Bounds on ground-state correlations in the extended Hubbard model on the square lattice at n = 1

Spin-½ electrons move on an infinite two-dimensional lattice. The bond vectors, in the lattice basis, are (1,0), (0,1). Each site has four bonds.

  H = Σ_bonds [−t T_ij + V q_i q_j] + Σ_sites (U/2) q_i²,

with T_ij = Σ_σ (c†_iσ c_jσ + h.c.) and q_i = n_i − 1. Here t = 1, V = 1.5 and U = 2. There is n = 1 electron per site, and e is the ground-state energy per site. What can be proved about ⟨q(00)²⟩ and ⟨T(00,01)⟩ and about other local means, in any ground state averaged over the translations and point symmetries of H? Sites are named by position, so 10 is the site at (1,0).

Bounds and proved ranges are rounded outwards (lower ends down, upper ends up), and a tiny safety margin can shift even round values. Percentages and ratios come from the printed numbers.

Averaging also over spin rotations and the particle–hole symmetry changes none of the means bounded here. The state's expectation values (moments) have the given density, and obey four more kinds of constraint. Minimizing and maximizing a mean over all symmetric moments that do so is a semidefinite program, whose dual certifies the range.

Positivity: ⟨O†O⟩ ≥ 0 for every O on one bond, and for all linear combinations of the following. Operators are taken from windows: those of radius 0 to 3, counted in bonds, around the site 00 hold 1, 5, 13 and 25 sites. The largest supplies c_i; b_i. That of radius 2 supplies S_i; {n_i, n_i²}; c_i c_i; c†_i c_j; c_i c_j; q_i c_j; S_i c_j; c†_i c_j c_j; S_i S_j; S_i b_j. Here a pair i, j is a bond; b_iσ = (2n_i,−σ − 1)c_iσ; S is the spin. Adjoints and all spin components are included. Positivity is also imposed for all O on the sites 00 01 10 11. These involve 598 moments and give e ≥ −2.4853.

Energy: a ground state lies below every trial state. Uncorrelated sites, filled at random so as to minimize just the on-site terms, have energy 0. A Hartree–Fock state in a doubled cell (densities that differ by up to 1.81 on equivalent sites) gives e ≤ −2.4378. Separate strips holding 7/8 of the bonds, in matrix-product states of bond dimension 50, give e ≤ −2.0808. So the moments' energy is held below −2.4378.

Stationarity: ⟨[H, O]⟩ = 0 for every number-conserving O. A search among O of low degree gave one independent equation with no new moments, raising the bound to −2.4848.

Stability: the state is a ground state of H − μN for some chemical potential μ, so ⟨O†[H − μN, O]⟩ ≥ 0. This is imposed for linear combinations of one-site operators from the window of radius 2. Particle–hole symmetry allows μ = 0, so they may add or remove particles. For Hermitian O it is the sum rule ⟨[O, [H, O]]⟩ ≥ 0:
  O = q(00) gives 4⟨T(00,01)⟩ ≥ 0.

The table has the proved ranges as constraints are added, and then as some are weakened again.
constraints | ⟨q(00)²⟩ | ⟨T(00,01)⟩ | seconds
single bonds and energy | 0.087 to 0.997 | 0.221 to 2.000 | <0.1
positivity and energy | 0.812 to 0.949 | 0.320 to 0.578 | 9
+ stationarity | 0.843 to 0.933 | 0.345 to 0.548 | 10
+ stability | 0.843 to 0.933 | 0.345 to 0.548 | 9
no energy ceiling | 0.136 to 0.992 | −0.001 to 0.854 | 7
no energy ceiling and no stability | 0.000 to 1.000 | −0.854 to 0.854 | 7
For ⟨q(00)²⟩, stationarity narrows the range by 34%. With no ceiling it is 9.5 times as wide, and there stability cuts 14% of the range. For ⟨T(00,01)⟩, stationarity narrows the range by 21%. With no ceiling it is 4.2 times as wide, and there stability cuts 50% of the range.

With all constraints, and P_ij = c†_i↑ c†_i↓ c_j↓ c_j↑ + h.c., the proved ranges are these, beside uncertified values.
mean | bonds apart | proved range | best trial state
⟨q(00)²⟩ | 0 | 0.843 to 0.933 | 0.911
⟨T(00,01)⟩ | 1 | 0.345 to 0.548 | 0.409
⟨S(00)·S(01)⟩ | 1 | −0.035 to −0.007 | −0.016
⟨S(00)·S(20)⟩ | 2 | −0.040 to 0.041 | −0.0001
⟨S(00)·S(11)⟩ | 2 | −0.033 to 0.021 | −0.001
⟨q(00) q(01)⟩ | 1 | −0.893 to −0.730 | −0.843
⟨q(00) q(11)⟩ | 2 | 0.691 to 0.885 | 0.822
⟨q(00) q(20)⟩ | 2 | 0.680 to 0.889 | 0.822
⟨P(00,01)⟩ | 1 | −0.083 to 0.147 | 0.021

The sign of the spin correlation is antiferromagnetic for ⟨S(00)·S(01)⟩, and left open for ⟨S(00)·S(20)⟩ and ⟨S(00)·S(11)⟩. The energy itself is known to 1.9% of the 2.4378 gained over the uncorrelated sites: −2.4848 ≤ e ≤ −2.4378.